Local-energy lower bounds in the S sector of a bulk trion X⁻ with masses 1.5 : 1 : 8

Particles 1 and 2 are electrons from different bands, with masses 1.5 and 1, and 3 is a hole of mass 8. They move in a continuous medium with parabolic bands and 1/r potentials. With ħ = e²/ε = 1,
H = p₁²/3 + p₂²/2 + p₃²/16 − 1/r₁ − 1/r₂ + 1/r₁₂,
where r₁ and r₂ are measured from particle 3 and p₃ = −p₁ − p₂.
The S sector has L = 0 and even parity. Its continuum starts at E∞ = −12/19, the 1s energy of the exciton (1, 3), whose reduced mass is about 1.263. Bound the bottom E₁ of its spectrum from below without knowing any higher level, with gaps relative to |E∞|.

Bounds are rounded outwards (lower ones down, upper ones up). Gaps come from the printed numbers, as does the final percentage, which is rounded up.

Barta's inequality. Take φ = exp(−S), which needn't be normalizable. Writing ψ = φf gives ⟨H⟩ = ∫ |φ|² Σᵢ|∇ᵢf|²/(2mᵢ) + ⟨Hφ/φ⟩, so E₁ is at least the infimum of the local energy Hφ/φ = V + Σᵢ(ΔᵢS − |∇ᵢS|²)/(2mᵢ). The poles of the potential V cancel if S's slope in each distance is exactly that pair's reduced mass times its attraction, here (24/19) × 1, (8/9) × 1 and −0.6 × 1. That gives S₀ = (24/19)r₁ + (8/9)r₂ − 0.6r₁₂ and, with θᵢ the angle at particle i,
Hφ/φ = −2353/1710 + (48/95) cos θ₁ + (8/15) cos θ₂ − (8/57) cos θ₃.
This is least on a straight line, since a stationary triangle would need all three cosines' coefficients to share a strict sign. With particle 1, 2 or 3 in the middle it is −509/342, −139/90 or −337/1710, so E₁ ≥ −139/90. Dropping the repulsion and p₃² gives −1.25, which is better. From above, 126 Hylleraas terms reach only −0.631523, so the bound is E₁ ≤ E∞ ≤ −0.631578.

Cubic corrections. Take S = S₀ + P/(ℓ² + r₁² + r₂²) with ℓ = 2, where the cubic P leaves those slopes unchanged wherever two particles meet. Hφ/φ is concave in P, so the best P solves a convex problem. Its terms were dropped one at a time, always the one least missed on a sample of triangles. The table admits them in the reverse order, and gives the best bound so far:
term added | E₁ ≥ | gap/|E∞|
r₁(r₂² − r₁₂²) | −139/90 | 1.4
r₁₂² | −1.491 | 1.4
r₂(r₁² − r₁₂²) | −1.232 | 0.95
r₁³ | −1.203 | 0.90
r₂³ | −1.004 | 0.59
r₁₂³ | −1 | 0.58
[r₁r₂(r₁ + r₂ − r₁₂) + r₁₂(r₁² + r₂²)/2] | −0.874 | 0.38
r₁² | −0.874 | 0.38
r₂² | −0.833 | 0.32
r₁₂(r₁² − r₂²) | −0.833 | 0.32
With all the terms, ℓ = 0.4 gives −0.953, ℓ = 0.9 gives −0.896, ℓ = 5 gives −0.872 and ℓ = 10 gives −1.049.

Certificates. Clearing denominators turns Hφ/φ − E into a polynomial of degree 11, and its Bernstein coefficients are checked to be nonnegative on boxes of size and shape that cover all triangles, however large. With P's coefficients rounded, which can cost a little,
P = 0.76r₁₂² − 0.27r₁(r₂² − r₁₂²) − 0.27r₂(r₁² − r₁₂²) proves E₁ ≥ −1.238;
P = 0.62r₁₂² − 0.36r₁³ − 0.34r₂³ − 0.15r₁(r₂² − r₁₂²) − 0.18r₂(r₁² − r₁₂²) proves E₁ ≥ −1.007;
P = 0.93r₁² + 0.93r₂² + 0.32r₁₂² − 0.76r₁³ − 0.73r₂³ − 0.26r₁₂³ − 0.44r₁(r₂² − r₁₂²) − 0.53r₂(r₁² − r₁₂²) + 0.5[r₁r₂(r₁ + r₂ − r₁₂) + r₁₂(r₁² + r₂²)/2] proves E₁ ≥ −0.842. On a few triangles, the local energy of S₀ compares as follows with that for the last P, whose three parts use the unrounded slopes:
r₁, r₂, r₁₂ | Hφ/φ for S₀ | S's three slopes | V | terms linear in S | quadratic term | Hφ/φ
0.7, 1.4, 1.4 | −0.82 | 1.28, 0.731, −0.223 | −1.43 | 1.58 | −0.83 | −0.68
0.7, 1.4, 2.1 | −0.20 | 1.35, 0.852, −0.222 | −1.67 | 1.85 | −0.64 | −0.46
1.4, 0.7, 0.7 | −1.54 | 1.00, 0.916, −0.357 | −0.71 | 1.14 | −1.18 | −0.75
1.4, 2.1, 2.8 | −0.53 | 1.12, 0.544, −0.0714 | −0.83 | 0.59 | −0.58 | −0.82
1.4, 7, 7 | −0.82 | 1.32, 0.0599, 0.0307 | −0.714 | 0.735 | −0.693 | −0.672
2.1, 2.8, 3.5 | −0.65 | 0.963, 0.416, −0.00532 | −0.55 | 0.29 | −0.46 | −0.72
2.8, 3.5, 0.7 | −1.49 | 0.997, 0.424, −0.413 | 0.79 | −0.52 | −0.79 | −0.52
3.5, 1.4, 2.8 | −1.17 | 0.506, 0.906, −0.0751 | −0.643 | 0.721 | −0.603 | −0.525

What holds the cubic bound down at ℓ = 2. The dual optimum (uncertified) is a distribution over the triangles where Hφ/φ is least. Each row merges nearby triangles and shows the heaviest:
weight | r₁, r₂, r₁₂
55% | 1.44, 1.99, 2.87
25% | infinitely large, as 1.00 : 1.00 : ≈ 0 (flat)
8% | ≈ 0, 1.79, 1.79 (flat)
7% | 0.834, 0.834, ≈ 0 (flat)
5% | 1.76, ≈ 0, 1.76 (flat)
< 1% | all others

Higher degrees. Take S = S₀ + P/(ℓ² + r₁² + r₂²)ⁿ, with P of degree 2n + 1 and ℓ from a coarse scan:
n | coefficients | ℓ | E₁ ≥ | gap/|E∞| | seconds
1 | 10 | 2 | −0.833 | 0.32 | 0.7
2 | 40 | 2 | −0.6474 | 0.025 | 6
3 | 98 | 3 | −0.631845 | 4.2e-4 | 50
So −0.631845 ≤ E₁ ≤ −0.631578. That doesn't decide whether electron 2 binds, but any binding is under 0.043% of |E∞|.